Gap of a frustration-free condensate with 4 modes

N bosons with annihilators a, b, c, d have the Hamiltonian H/N, where H = 3B₁†B₁ + B₂†B₂ + B₃†B₃ + 2B₄†B₄ + 3B₅†B₅ and
B₁ = ab − ac
B₂ = ab − ad
B₃ = b² − bc
B₄ = b² − cd
B₅ = bd − d²
Bound the least nonzero level Δ as N → ∞.

All bounds are rounded outwards (lower ones down, upper ones up). The percentage width comes from the printed bounds.

H is a sum of positive terms hᵢⱼ, one for each pair of particles. On monomials in the creation operators it acts by differentiation, and is an integer matrix. It conserves n(b) + n(c) + n(d). Two particles: H = [[4,−3,−1], [−3,3,0], [−1,0,1]] on ab,ac,ad; H = [[6,−1,−2], [−2,1,0], [−4,0,2]] on b²,bc,cd; H = [[3,−6], [−3,6]] on bd,d²; and H = 0 on any other pair. So a pair term has norm 9.

Upper bounds. A condensate φ on which every B vanishes has zero energy. Move one boson to an eigenvector of the weighted sum of ∇B∇Bᵀ/|φ|². That state is an eigenstate of H/N up to an error of order 1/√N, so each nonzero eigenvalue x is at least Δ. A search for condensates with low x gave these examples. By amplitudes a:b:c:d,
1:0:0:0 has [[0,0,0,0], [0,4,−3,−1], [0,−3,3,0], [0,−1,0,1]], x²(x² − 8x + 9) = 0, so Δ ≤ 4 − √7 ≤ 1.355.
0:0:1:0 has [[3,0,0,0], [0,1,0,0], [0,0,0,0], [0,0,0,2]], x(x − 1)(x − 2)(x − 3) = 0, so Δ ≤ 1.
0:1:1:1 has [[0,0,0,0], [0,12,−5,−7], [0,−5,3,2], [0,−7,2,5]]/3, x²(3x² − 20x + 11) = 0, so Δ ≤ (10 − √67)/3 ≤ 0.6049.
1:6:6:6 has [[0,0,0,0], [0,436,−183,−253], [0,−183,111,72], [0,−253,72,181]]/109, x²(11881x² − 79352x + 44721) = 0, so Δ ≤ 0.6214.
1:1:1:1 has [[0,0,0,0], [0,8,−4,−4], [0,−4,3,1], [0,−4,1,3]]/2, x²(x − 1)(x − 6) = 0, so Δ ≤ 1.
1:2:2:2 has [[0,0,0,0], [0,52,−23,−29], [0,−23,15,8], [0,−29,8,21]]/13, x²(169x² − 1144x + 753) = 0, so Δ ≤ (44 − 13√7)/13 ≤ 0.7389.

Lower bounds. H² sums products of pair terms that coincide (≥ 0), share one particle (T) or are disjoint (R ≥ 0). If T + tR ≥ κH for n particles and some fixed t, averaging over the n-subsets of N particles gives T + tR(n − 3)/(N − 3) ≥ κH(N − 2)/(n − 2). For large N the left side is at most H², so Δ ≥ κ/(n − 2). For n = 3, κ is the least generalized eigenvalue away from the zero mode. On the classes of connected states on which H acts:
a²b,a²c,a²d: H = [[8,−6,−2], [−6,6,0], [−2,0,2]], T = [[52,−42,−10], [−42,36,6], [−10,6,4]], κ² − 8κ + 9 = 0, κ = 4 − √7
ab²,abc,abd,ac²,acd,ad²: H = [[14,−4,−1,0,−2,0], [−8,8,0,−6,−1,0], [−2,0,8,0,−3,−8], [0,−3,0,6,0,0], [−4,−1,−3,0,6,0], [0,0,−4,0,0,8]], T = [[140,−58,−11,24,−17,8], [−116,68,8,−42,3,0], [−22,8,52,0,−17,−64], [24,−21,0,18,0,0], [−34,3,−17,0,22,18], [8,0,−32,0,9,38]], 284κ⁵ − 6201κ⁴ + 40860κ³ − 77218κ² − 38376κ + 108843 = 0, κ = −1.080
b³,b²c,b²d,bc²,bcd,bd²,c²d,cd²,d³: H = [[18,−2,0,0,−2,0,0,0,0], [−6,8,0,−2,0,0,−4,0,0], [0,0,12,0,−1,−6,0,−4,0], [0,−2,0,2,0,0,0,0,0], [−12,0,−2,0,6,0,0,−6,0], [0,0,−6,0,0,12,0,0,−18], [0,−4,0,0,0,0,4,0,0], [0,0,−4,0,−3,0,0,10,0], [0,0,0,0,0,−6,0,0,18]], T = [[222,−38,4,4,−32,0,8,12,0], [−114,44,0,−6,8,0,−16,0,0], [12,0,98,0,1,−90,0,−50,108], [12,−6,0,2,0,0,0,0,0], [−192,16,2,0,38,12,0,−42,0], [0,0,−90,0,6,180,0,24,−378], [24,−16,0,0,0,0,8,0,0], [36,0,−50,0,−21,24,0,56,0], [0,0,36,0,0,−126,0,0,270]], 11κ⁸ − 426κ⁷ + 4901κ⁶ − 7466κ⁵ − 159727κ⁴ + 676814κ³ − 19641κ² − 2383050κ + 2069352 = 0, κ = −5.472
That proves nothing.
For n = 4, t = 1, κ is the least generalized eigenvalue away from the zero mode. On the classes of connected states on which H acts:
a³b,a³c,a³d: H = [[12,−9,−3], [−9,9,0], [−3,0,3]], T + R = [[156,−126,−30], [−126,108,18], [−30,18,12]], κ² − 16κ + 36 = 0, κ = 8 − 2√7
a²b²,a²bc,a²bd,a²c²,a²cd,a²d²: H = [[22,−7,−2,0,−2,0], [−14,15,0,−12,−2,0], [−4,0,13,0,−6,−10], [0,−6,0,12,0,0], [−4,−2,−6,0,10,0], [0,0,−5,0,0,10]], T + R = [[448,−206,−48,84,−22,20], [−412,308,34,−240,−16,0], [−96,34,180,0,−88,−156], [84,−120,0,144,6,0], [−44,−16,−88,12,96,48], [20,0,−78,0,24,88]], κ = 1.021
the 10 states connected to ab³: κ = −1.180
the 14 states connected to b⁴: κ = −4.837
That proves nothing.

Lower bounds on Δ as n grows. Knabe's version uses only the n-particle gap ε and the pair term's norm, and the other columns are κ/(n − 2):
n | largest matrix | gap ε of H ≥ | Knabe (ε − 9)/(n − 2) | t = 0 | t = 1 | t = 100 | seconds
3 | 9 | 0.5585 | none | fails (≈ −5.5) | fails (≈ −5.5) | fails (≈ −5.5) | 0.02
4 | 14 | 0.9911 | none | fails (≈ −3.0) | fails (≈ −2.4) | fails (≈ −0.16) | 0.02
5 | 20 | 1.392 | none | fails (≈ −2.1) | fails (≈ −1.4) | 0.373 | 0.03
7 | 35 | 2.261 | none | fails (≈ −1.2) | fails (≈ −0.70) | 0.537 | 0.05
10 | 65 | 3.848 | none | fails (≈ −0.74) | fails (≈ −0.27) | 0.576 | 0.1
15 | 135 | 6.904 | none | fails (≈ −0.39) | 0.0304 | 0.589 | 0.5
25 | 350 | 13.03 | 0.175 | fails (≈ −0.14) | 0.263 | 0.5967 | 5

So 0.5967 ≤ Δ ≤ 0.6049, a width of 1.4% of the upper bound. A worst state (uncertified) at n = 25, t = 100 has mean composition ≈0:32:34:34%, against 0:33:33:33% (100% in all before rounding) for the best condensate above.